The dipole moment μ_z of cyanoacetylene from energy bounds alone

Cyanoacetylene, HCCCN, is linear, in the order H–C–C′–C″–N along z. It has C–H = 1.08 Å, C–C′ = 1.21 Å, C′–C″ = 1.38 Å and C″–N = 1.16 Å. Ĥ is the Coulomb Hamiltonian of 8 electrons (18 more are frozen) in 9 orbitals: 1π⁴ 2π⁴ of Hartree–Fock (RHF) in cc-pVDZ, and the lowest 5 of the 8 virtual combinations closest to the STO-3G space. Its rounded integrals define a finite-basis problem, not the continuum one. Energies are in mEh, with totals counted from E(RHF) = −168.560 Eh. The Fock levels are 1π −543 (39% on C″), 2π −424 (37% on C), 3π 184 (35% on C), 10σ 431 and 4π 436 (33% on C″). Percentages are uncertified weights of orbitals on atoms and, below, of vectors in excitations i → a of the RHF determinant (only the largest are listed).

ψ is the lowest of 1500 ¹A₁ states (in C₂v), and A is the dipole moment μ_z, Σqz over all charges q, about the centre of nuclear charge (in D). Operators are projected on these states. Enclose ⟨A⟩ in ψ from the concavity of the lowest energy of Ĥ + λA, using a sharp floor under the second level and these trial states, found anew at each λ in fixed orbitals: configuration interaction with at most a given number of unpaired electrons, the seniority. Bounds are rounded outwards. Widths are taken from the printed bounds; other table entries, intermediate steps and diagnostics use unrounded values.

As exceptions, the worked example's bounds on ⟨A⟩, its δ and each λ* come from the printed numbers. The Ritz bound U is rounded up, and Temple's L down.

Shell by shell, RHF gives −0.719 (frozen electrons) − 4×2.393 (1π) + 4×1.559 (2π) ≈ −4.06. A's spectrum lies between A₋ = −52 and A₊ = 54. With ψ as a trial state, the lowest ¹A₁ level of Ĥ + λ(A + 4.1) obeys E₀(λ) ≤ E₀(0) + λ(⟨A⟩ + 4.1). So ⟨A⟩ is enclosed by a Ritz bound U ≥ E₀(0) and Temple's L = E − σ²/(β − E) ≤ E₀(±λ), where E and σ are a trial state's mean energy and spread. β is the second level (at λ = 0, 87% 2π → 3π) rounded down, and is proved by an untimed Cholesky factorization after lifting the lowest state. λ is in mEh per D.

Seniority 4 (1306 functions) has U = −146.8. At λ = 10, L = −151.84 − 78.280²/(151 + 151.84) ≈ −172.1, so ⟨A⟩ ≥ −4.1 + (−172.1 + 146.8)/10 ≈ −6.7. At λ = −10, L = −157.77 − 79.242²/(157 + 157.77) ≈ −177.8, so ⟨A⟩ ≤ −4.1 + (−146.8 + 177.8)/10 ≈ −1.0.
λ | E | σ | β | L | ⟨A⟩
−50 | −396.1 | 134 | −219 | −497.7 | ≤ 3.0
−20 | −185.0 | 98.4 | 110 | −217.9 | ≤ −0.5
−10 | −157.8 | 79.2 | 157 | −177.8 | ≤ −1.0
−5 | −150.4 | 72.3 | 168 | −166.8 | ≤ −0.1
0 | −146.9 | 69.3 | 170 | −162.1 | –
5 | −147.4 | 71.4 | 164 | −163.8 | ≥ −7.5
10 | −151.8 | 78.3 | 151 | −172.1 | ≥ −6.7
20 | −173.9 | 100 | 100 | −210.8 | ≥ −7.3
50 | −384.7 | 140 | −216 | −501.2 | ≥ −11.2

Summed over excited states, the uncertified curvature −E₀″(0) is χ = 2×2.35²/506 (56% 2π² → 3π²) + 2×6.09²/537 (69% 2π → 3π) + 2×1.97²/796 (62% 1π → 4π) + … ≈ 0.174. If the uncertainty δ = U − L(0) = 15.3 and χ stayed constant, ±λ would give a width of 2δ/λ + χλ, which is least, 4.6, at λ* = √(30.6/0.174) ≈ 13. Of the actual 5.7, rounding aside, about 61% comes from the errors of L, 31% from curvature and the rest from the error of U.

For each trial space, trying round λ in a range set by λ*, the excitation gap and A's spread, and with the width in units of 0.268, the distance from RHF's −4.056 to the uncertified true −3.788:
trial | dimension | ms each | δ | λ* | best λ tried | lower | upper | width
RHF | 1 | <0.1 | 1100 | 110 | ±20 | A₋ | A₊ | 400
seniority 0 | 126 | 1 | 710 | 90 | ±20 | A₋ | A₊ | 400
seniority 2 | 546 | 30 | 620 | 84 | ±50 | −22 | 17 | 150
seniority 4 | 1306 | 420 | 15 | 13 | ±10 | −6.7 | −1.0 | 21
seniority 6 | 1486 | 710 | 12 | 12 | ±10 | −5.9 | −1.7 | 16

Every interval contains the RHF value, −4.06, so the direction of the correlation shift is not decided. ⟨A⟩ is negative, as seniority 4 is the first to prove, so that the N end is the negative one. Of the uncertified shift, 0.268, changes of occupation (chiefly 1π −0.104, 2π −0.145, 3π +0.160 and 4π +0.087) supply 0.058. The other 0.210 is off-diagonal, A_pq times the density matrix, with its largest terms from 2π–3π (4×4.42×0.00846 ≈ 0.15), 1π–2π (4×5.68×0.00577 ≈ 0.13) and 3π–4π (4×5.94×(−0.00294) ≈ −0.070).

Varying C–C′, with new orbitals, seniority 6 gives:
C–C′ | RHF value | β − U | δ | λ | lower | upper
1.10 Å | −3.97 | 349 | 11 | ±10 | −5.6 | −1.9
1.21 Å | −4.06 | 317 | 12 | ±10 | −5.9 | −1.7
1.40 Å | −4.2 | 256 | 12 | ±10 | −6.1 | −1.7
1.60 Å | −4.35 | 207 | 13 | ±10 | −6.4 | −1.5
1.90 Å | −4.56 | 161 | 18 | ±10 | −7.0 | −0.9